Barta bounds for the 4fδ level of FHe¹⁰⁺ at R = 2

An electron in ℝ³ has H = −½Δ − 9/r_A − 2/r_B in atomic units, with A and B fixed 2 apart. With ξ = (r_A+r_B)/2 and η = (r_B−r_A)/2, 4fδ is ρ²e^(2iφ)f(ξ)g(η), in cylindrical ρ and φ, where f has no node and g has one node. We enclose its energy E without any integral.

Bounds are rounded outwards (lower ones down, upper ones up). Gaps come from the printed bounds.

For E = −(1/2)p², 2r_Ar_B(H−E) acts on fg as the sum of
X = −(ξ²−1)∂² − 6ξ∂ + p²(ξ²−1) − 22ξ and Y = −(1−η²)∂² + 6η∂ + p²(1−η²) − 14η.
X's lowest eigenvalue α and Y's second β grow with p and cancel at 4fδ, so α + β ≥ 0 at some p proves E ≥ −(1/2)p². Barta's inequality, applied between the nodes, keeps them within the ranges of Xf/f and Yg/g for trial functions with the right numbers of nodes. These ratios have poles unless Xf and Yg vanish at the nodes.

From below, take p = 2.66, t = (ξ−1)/(ξ+1) in [0,1), and f = (ξ+1)^(1.14) e^(−2.66ξ)h(t). Then Xf/f has the term (5.32×4.14 − 22)ξ ≥ 0.0248, and the rest is −9.4848 − 3.5796t − [t(1−t)²h″ + (3 − 10.36t − 3.28t²)h′]/h. Put h = exp(∫v dt) with v = 0.29. That makes the rest
−10.3548 − 0.6593t + 1.1194t² − 0.0841t³,
whose turning and end values are −10.3548 at t = 0, −10.4541 at 0.30 and −9.9788 at 1. Adding the ξ term's 0.0248, α ≥ −10.430.
Put g = (η−0.5)exp(∫v dη) with v = ℓ + (η−0.5)(0.36 − 0.15η), where ℓ = 2 has the least degree that makes Yg vanish at 0.5. Then Yg/g = 7.0756 − 14η − 7.0756η² − (1−η²)(3.7474 + 1.2834η − 0.3568η² − 0.1305η³ + 0.0225η⁴) + 6η(1.82 + 0.435η − 0.15η²) − (−7.28 − 4.3η − 0.72η² + 0.3η³), the last bracket coming from differentiating the factor (η−0.5). That is
10.6082 − 0.0634η + 0.3586η² + 0.2139η³ − 0.3793η⁴ − 0.1305η⁵ + 0.0225η⁶,
whose turning and end values are 10.5900 at η = −1, 10.6916 at −0.63, 10.6055 at 0.08, 10.7057 at 0.76 and 10.6300 at 1. So β ≥ 10.590, α + β ≥ 0.16, and E ≥ −(1/2)(2.66)² ≥ −3.538. Here and below, coefficients are shown rounded, but each step and value uses the exact ones.

From above, take p = 2.62, and f = (ξ+1)^(1.19) e^(−2.62ξ)h(t). Then Xf/f has the term (5.24×4.19 − 22)ξ ≤ −0.0444, and the rest is −9.8056 − 3.7961t − [t(1−t)²h″ + (3 − 10.1t − 3.38t²)h′]/h. Put h = exp(∫v dt) with v = 0.28. That makes the rest
−10.6456 − 1.0465t + 1.1032t² − 0.0784t³,
whose turning and end values are −10.6456 at t = 0, −10.9029 at 0.50 and −10.6673 at 1. Adding the ξ term's −0.0444, α ≤ −10.690.
Put g = (η−0.5)exp(∫v dη) with v = ℓ + (η−0.5)(0.33 − 0.11η), where ℓ = 2 has the least degree that makes Yg vanish at 0.5. Then Yg/g = 6.8644 − 14η − 6.8644η² − (1−η²)(3.7522 + 1.1930η − 0.2555η² − 0.0847η³ + 0.0121η⁴) + 6η(1.835 + 0.385η − 0.11η²) − (−7.34 − 4.22η − 0.66η² + 0.22η³)
= 10.4522 + 0.0371η + 0.1133η² + 0.3977η³ − 0.2676η⁴ − 0.0847η⁵ + 0.0121η⁶,
which runs from 9.9600 at η = −1 to 10.6600 at 1. So β ≤ 10.660, α + β ≤ −0.03, and E ≤ −(1/2)(2.62)² ≤ −3.432.

At p = 2.66, α's floor −10.430 becomes −13.04 without the coefficient 0.29. At p = 2.66, β's floor 10.590 becomes 7.75 with the node 0.5 at 0.45, 8.42 with the node 0.5 at 0.55, 7.35 without the coefficient 0.36 and 9.24 without the coefficient −0.15. Without (ξ+1)^(1.14), Xf/f would fall like −6.04ξ and give no bound.

Tuning p, the nodes and the polynomials in the two exponents, of the listed degrees in t and η, gives these bounds on E. It starts from a fit to the finite-difference results below. The slack is how far the floors lie under α and β at the true p.
degrees | lower | upper | gap/(−E) | slack under α, β | time
0, 1 | −4.54 | −3.21 | 38% | 3, 3 | 40 ms
0, 2 | −3.92 | −3.30 | 18% | 3, 0.4 | 60 ms
1, 3 | −3.507 | −3.467 | 1.1% | 0.01, 0.04 | 80 ms
1, 4 | −3.501 | −3.469 | 0.91% | 0.01, 0.0006 | 90 ms
2, 5 | −3.49877 | −3.49811 | 0.019% | 0.002, 0.0002 | 90 ms
3, 7 | −3.498414 | −3.498379 | 0.0010% | 2×10⁻⁵, 1×10⁻⁵ | 0.1 s
4, 9 | −3.4984093 | −3.4984082 | 3.1×10⁻⁵% | 3×10⁻⁶, <10⁻⁶ | 0.2 s

Finite differences, uncertified, give E ≈ −3.49841 and α = −β ≈ −10.59, with g vanishing at η ≈ 0.498.